Delsarte–Yudin bounds for 27 particles on the sphere S⁴ with the flat-topped repulsion exp(−r³)

N = 27 classical particles lie on the unit sphere in ℝ⁵, and r is the chord between two. The energy E sums exp(−r³) over all 351 pairs, and E₀ is its minimum. Particles may coincide.

Bounds are rounded outwards (lower ones down, upper ones up). Gaps and the slack on the trial come from the printed bounds.

Write exp(−r³) as f(t), with t = x·y = 1 − r²/2. The zonal polynomials of S⁴ are P₁ = t, P₂ = (5t² − 1)/4, P₃ = (7t³ − 3t)/4, P₄ = (21t⁴ − 14t² + 1)/8, P₅ = (33t⁵ − 30t³ + 5t)/8, … By the addition theorem, each structure factor S_k = 1 + (2/27) Σ_pairs P_k(t) is a sum of squares. For h = Σ c_k P_k,
E = 364.5 c₀ − 13.5 h(1) + Σ_pairs (f − h) + 13.5 Σ_(k≥1) c_k S_k,
so E₀ ≥ 364.5 c₀ − 13.5 h(1) if h ≤ f and c₁, c₂, … ≥ 0. Numerically f = 0.161 + 0.414 P₁ + 0.407 P₂ + 0.170 P₃ − 0.0223 P₄ − 0.0675 P₅ − 0.0399 P₆ + … The negative P₄ term rules out h = f.

Linear programs find h, and interval arithmetic proves h ≤ f. The dual optimum (uncertified) gives a particle w partners at each contact point t, and its first negative S_k shows the least degree worth trying next.
degree | t (w) with w ≥ 0.01 | f(t) | lower bound | next S_k ≤ −0.002 (k ≤ 20) | seconds
1 | −0.038 (26) | 0.05 | 17.5 | S₂ = −5.5 | 0.06
2 | −1 (4), 0.136 (22) | 0.0003, 0.103 | 30.66 | S₃ = −5.1 | 0.04
3 | −0.712 (6), 0.112 (18.9), 1 (1.1) | 0.002, 0.094, 1 | 39.371 | – | 0.03

The best of 300 descents puts the particles on 16 sites, to within r = 0.02: 11 sites holding 2 and 5 sites holding 1. Pairs of sites lie at t = −0.718 (×5), −0.650 (×15), −0.496 (×20), 0.101 (×10), 0.175 (×30), 0.210 (×30), 0.395 (×10). Its S_k start 0.0066, 0.022, 0.16, 1.8, 4.1, 1.4. Its verified energy gives 39.371 ≤ E₀ ≤ 40.280. Random positions average 56.43, so the correlation energy (the amount that the upper bound saves) is 16.15. Relative to the correlation energy, the gap is 141% at degree 1, 60% at 2 and 5.6% at 3.

A short certificate is exactly
h = 0.14501 + 0.3704 P₁ + 0.3486 P₂ + 0.1359 P₃,
with h ≤ f proved on 18 subintervals. It has h(1) = 0.99991 against f(1) = 1, so E₀ ≥ 39.357. Its slack on the trial is 0.923. From unrounded values, the S_k supply 47.6% of that, including S₁ (3.6%), S₂ (11.3%) and S₃ (32.7%). The table shares out the rest, assigning the trial's pairs to the nearest local minimum of f − h.
t | P₁, P₂, P₃ | f | h | pairs | share of slack
−0.713 | −0.713, 0.385, −0.1 | 0.00176 | 0.00176 | 110 | 14.3%
0.112 | 0.112, −0.234, −0.082 | 0.09378 | 0.09373 | 230 | 38.0%
1 | 1, 1, 1 | 1.00000 | 0.99991 | 11 | 0.1%

The same h gives E₀ ≥ 0.072505N² − 0.499955N for every N.
N | lower | trial's sites × occupancy | upper
25 | 32.816 | 8×2 + 9×1 | 33.657
26 | 36.014 | 13×2 | 36.822
27 | 39.357 | 11×2 + 5×1 | 40.280
28 | 42.845 | 12×2 + 4×1 | 43.759
29 | 46.478 | 13×2 + 3×1 | 47.366

Must particles come close? If all pairs have r ≥ r₀, h ≤ f is only needed there, and degree 20 gives E ≥ 39.813 for r₀ = 0.2, E ≥ 40.225 for r₀ = 0.3 and E ≥ 40.744 for r₀ = 0.4. The last exceeds the upper bound, so every ground state has a pair with r < 0.4.